Klein–Gordon levels of a spinless particle in the Tietz potential, from both sides

In the continuum in three dimensions (ħ = c = 1, unit mass), (E − V)²ψ = (1 − ∇²)ψ with V = −0.35/(r(1 + 0.02r)²). The less singular solution is taken at r = 0. Bound the lowest positive E for ℓ = 0, ℓ = 1 and ℓ = 2. Errors are relative to the binding energy 1 − E.

Bounds are rounded outwards (lower ones down, upper ones up). Errors come from the printed numbers.

In each sector, and for any φ(r), completing a square gives 1 − ∇² ≥ M = 1 + φ′ + (2ℓ + 2)φ/r − φ². A solution needs (E − V)² ≥ M somewhere, and V ≤ 0, so E ≥ inf L with L = V + √M. From above, a trial energy E < 1 is at or above the level once ⟨(E − V)²⟩ ≥ 1 + ⟨p²⟩ in some state, so any reduced radial function u gives E ≤ ⟨V⟩ + √(1 + ⟨p²⟩ − ⟨V²⟩ + ⟨V⟩²). From a simple start, and with coefficients from convex optimization, each step adds the term that does best and can be rounded and proved in interval arithmetic, with near ties going to the shorter formula. A few of the others, picked by rank, are compared with it, using unrounded and uncertified optima. The tables give L at a few radii, the lower bound's error, and the time to round and prove it. Errors are measured from the middle of a validated node count's interval.

Take ℓ = 0. As V ≥ −0.35/r, N = ½ + √(0.25 − 0.1225) ≈ 0.857071 gives E ≥ N/√(N² + 0.1225) ≥ 0.9257 (21%).
1. With φ = 0.17/r + 0.361, M = 0.1411/r² + 0.59926/r + 0.869679 and L ≥ 0.9322, tightest at r ≈ 0.87 and ∞.
2. Adding r/(10 + r) removes 89% of the error. That gain would be 96% as large with e^(−0.1r) and 39% with e^(−0.5r). With φ = 0.143/r + 0.382 − 0.035r/(10 + r), M = 0.122551/r² + 0.654748/r + 0.854076 − 0.09499/(10 + r) + 0.02674r/(10 + r) + 0.035r/(10 + r)² − 0.001225r²/(10 + r)² and L ≥ 0.93778, tightest at r ≈ 2.1.
3. Adding e^(−0.2r) removes 98% of the error. That gain would be about as large with r e^(−0.1r) and 49% with 1/(1 + r). With φ = 0.14293/r + 0.3994 − 0.0541r/(10 + r) − 0.02177e^(−0.2r), φ′ + 2φ/r = 0.14293/r² + 0.7988/r − 0.1082(15 + r)/(10 + r)² + 0.004354(r − 10)e^(−0.2r)/r and L ≥ 0.938489, tightest at r ≈ 1.0 and 4.4.
4. Adding r/√(25 + r²) removes 62% of the error. That gain would be 46% as large with r e^(−r) and 8.5% with r/(0.01 + r²). With φ = 0.14293/r + 0.405 − 0.056r/(10 + r) − 0.02747e^(−0.2r) − 0.00392r/√(25 + r²), φ′ + 2φ/r = 0.14293/r² + 0.81/r − 0.112(15 + r)/(10 + r)² + 0.005494(r − 10)e^(−0.2r)/r − 0.00392(75 + 2r²)/(25 + r²)^(3/2) and L ≥ 0.9384988, tightest at r ≈ 1.7 and 5.9.
A node count gives 0.93850492 < E < 0.93850493.
step | L(0.3) | L(1.3) | L(3) | L(5.6) | L(10) | error | time
1 | 0.9531 | 0.9334 | 0.9379 | 0.9400 | 0.9406 | 10% | 40 ms
2 | 0.94242 | 0.93808 | 0.93797 | 0.93893 | 0.94004 | 1.2% | 0.1 s
3 | 0.938546 | 0.938492 | 0.938495 | 0.938497 | 0.938671 | 0.026% | 0.3 s
4 | 0.9385047 | 0.9384998 | 0.9385028 | 0.9384991 | 0.9385801 | 0.010% | 0.4 s
u = r e^(−0.43r) has ⟨p²⟩ = 0.1849, ⟨V⟩ ≈ −0.13781 and ⟨V²⟩ ≈ 0.04152, so the root is about 1.07813 and E ≤ 0.9404 (3.1%). u = r^0.86 e^(−0.376r) has ⟨p²⟩ ≈ 0.19635556, ⟨V⟩ ≈ −0.14036868 and ⟨V²⟩ ≈ 0.05208322, so the root is about 1.07887706 and E ≤ 0.9385084 (0.0057%). The Schrödinger level, near 0.95117 with its rest mass, is too high by about 21%.

Take ℓ = 1. As V ≥ −0.35/r, N = ½ + √(2.25 − 0.1225) ≈ 1.95860 gives E ≥ N/√(N² + 0.1225) ≥ 0.98440 (167%).
1. With φ = 0.5/r + 0.123, M = 1.25/r² + 0.369/r + 0.984871 and L ≥ 0.9924, tightest at r ≈ 8.0 and ∞.
2. Adding 1/(50 + r) removes 99.7% of the error. That gain would be 99% as large with e^(−0.02r). With φ = 0.045/r + 0.0955 + 3.932/(50 + r), M = 0.132975/r² + 0.373405/r + 0.99087975 + 15.37412/(r(50 + r)) − 0.751012/(50 + r) − 19.392624/(50 + r)² and L ≥ 0.9941549, tightest at r ≈ 5.7 and 18.
3. Adding e^(−0.05r) removes 92% of the error. That gain would be 99% as large with r/√(400 + r²). With φ = 0.042/r + 0.1037 + 3.1757/(50 + r) + 0.0077242e^(−0.05r), φ′ + 4φ/r = 0.126/r² + 0.4148/r + 3.1757(200 + 3r)/(r(50 + r)²) + 0.00038621(80/r − 1)e^(−0.05r) and L ≥ 0.99416048, tightest at r ≈ 5.0 and 17.
A node count gives 0.994160995 < E < 0.994160996.
step | L(4) | L(8.5) | L(15) | L(24) | L(40) | error | time
1 | 0.99981 | 0.99246 | 0.99368 | 0.99455 | 0.99473 | 30% | 50 ms
2 | 0.9941696 | 0.9941583 | 0.9941560 | 0.9941596 | 0.9942095 | 0.10% | 0.1 s
3 | 0.99416133 | 0.99416116 | 0.99416054 | 0.99416091 | 0.99416130 | 0.0088% | 0.3 s
u = r² e^(−0.16r) has ⟨p²⟩ = 16/625 = 0.0256, ⟨V⟩ ≈ −0.0184169 and ⟨V²⟩ ≈ 0.0005647, so the root is about 1.0126078 and E ≤ 0.994191 (0.51%). u = r^1.85 e^(−0.148r) has ⟨p²⟩ ≈ 0.025653333, ⟨V⟩ ≈ −0.018453999 and ⟨V²⟩ ≈ 0.000592376, so the root is about 1.012621107 and E ≤ 0.9941672 (0.11%).

Take ℓ = 2. As V ≥ −0.35/r, N = ½ + √(6.25 − 0.1225) ≈ 2.97538 gives E ≥ N/√(N² + 0.1225) ≥ 0.99315 (3030%).
1. With φ = 1.6/r + 0.034, M = 5.44/r² + 0.0952/r + 0.998844 and L ≥ 0.999421, tightest at r ≈ 26 and ∞.
2. Adding r/(50 + r) removes 99% of the error. That gain would be 96% as large with 1/(100 + r). With φ = 0.05/r + 0.1134 − 0.0986r/(50 + r), M = 0.2475/r² + 0.66906/r + 0.98714044 − 0.68034/(50 + r) + 0.02236248r/(50 + r) + 0.0986r/(50 + r)² − 0.00972196r²/(50 + r)² and L ≥ 0.9997789, tightest at r ≈ 21 and 59.
3. Adding r/√(40000 + r²) removes 98% of the error. That gain would be 98% as large with 1/(200 + r). With φ = 0.0253/r + 0.11587 − 0.105667r/(50 + r) + 0.006502r/√(40000 + r²), φ′ + 6φ/r = 0.1265/r² + 0.69522/r − 0.211334(175 + 3r)/(50 + r)² + 0.013004(140000 + 3r²)/(40000 + r²)^(3/2) and L ≥ 0.999781328, tightest at r ≈ 16, 43 and 100.
A node count gives 0.9997813782 < E < 0.9997813783.
step | L(20) | L(32) | L(54) | L(89) | L(200) | error | time
1 | 0.999637 | 0.999493 | 0.999737 | 0.999791 | 0.999658 | 165% | 50 ms
2 | 0.9997791 | 0.9997805 | 0.9997791 | 0.9997819 | 0.9998070 | 1.1% | 0.1 s
3 | 0.999781352 | 0.999781351 | 0.999781346 | 0.999781346 | 0.99978388 | 0.023% | 0.3 s
u = r³ e^(−0.065r) has ⟨p²⟩ = 0.004225, ⟨V⟩ ≈ −0.0022804 and ⟨V²⟩ ≈ 0.0000098, so the root is about 1.0021080 and E ≤ 0.999828 (21%). u = r^2.19 e^(−0.0469r) has ⟨p²⟩ ≈ 0.00421665, ⟨V⟩ ≈ −0.00231213 and ⟨V²⟩ ≈ 0.00001264, so the root is about 1.00210247 and E ≤ 0.9997904 (4.1%).

Without the node counts, the best bounds above put the steps from one of these levels to the next between 0.055652 and 0.055669, and between 0.005614 and 0.005630.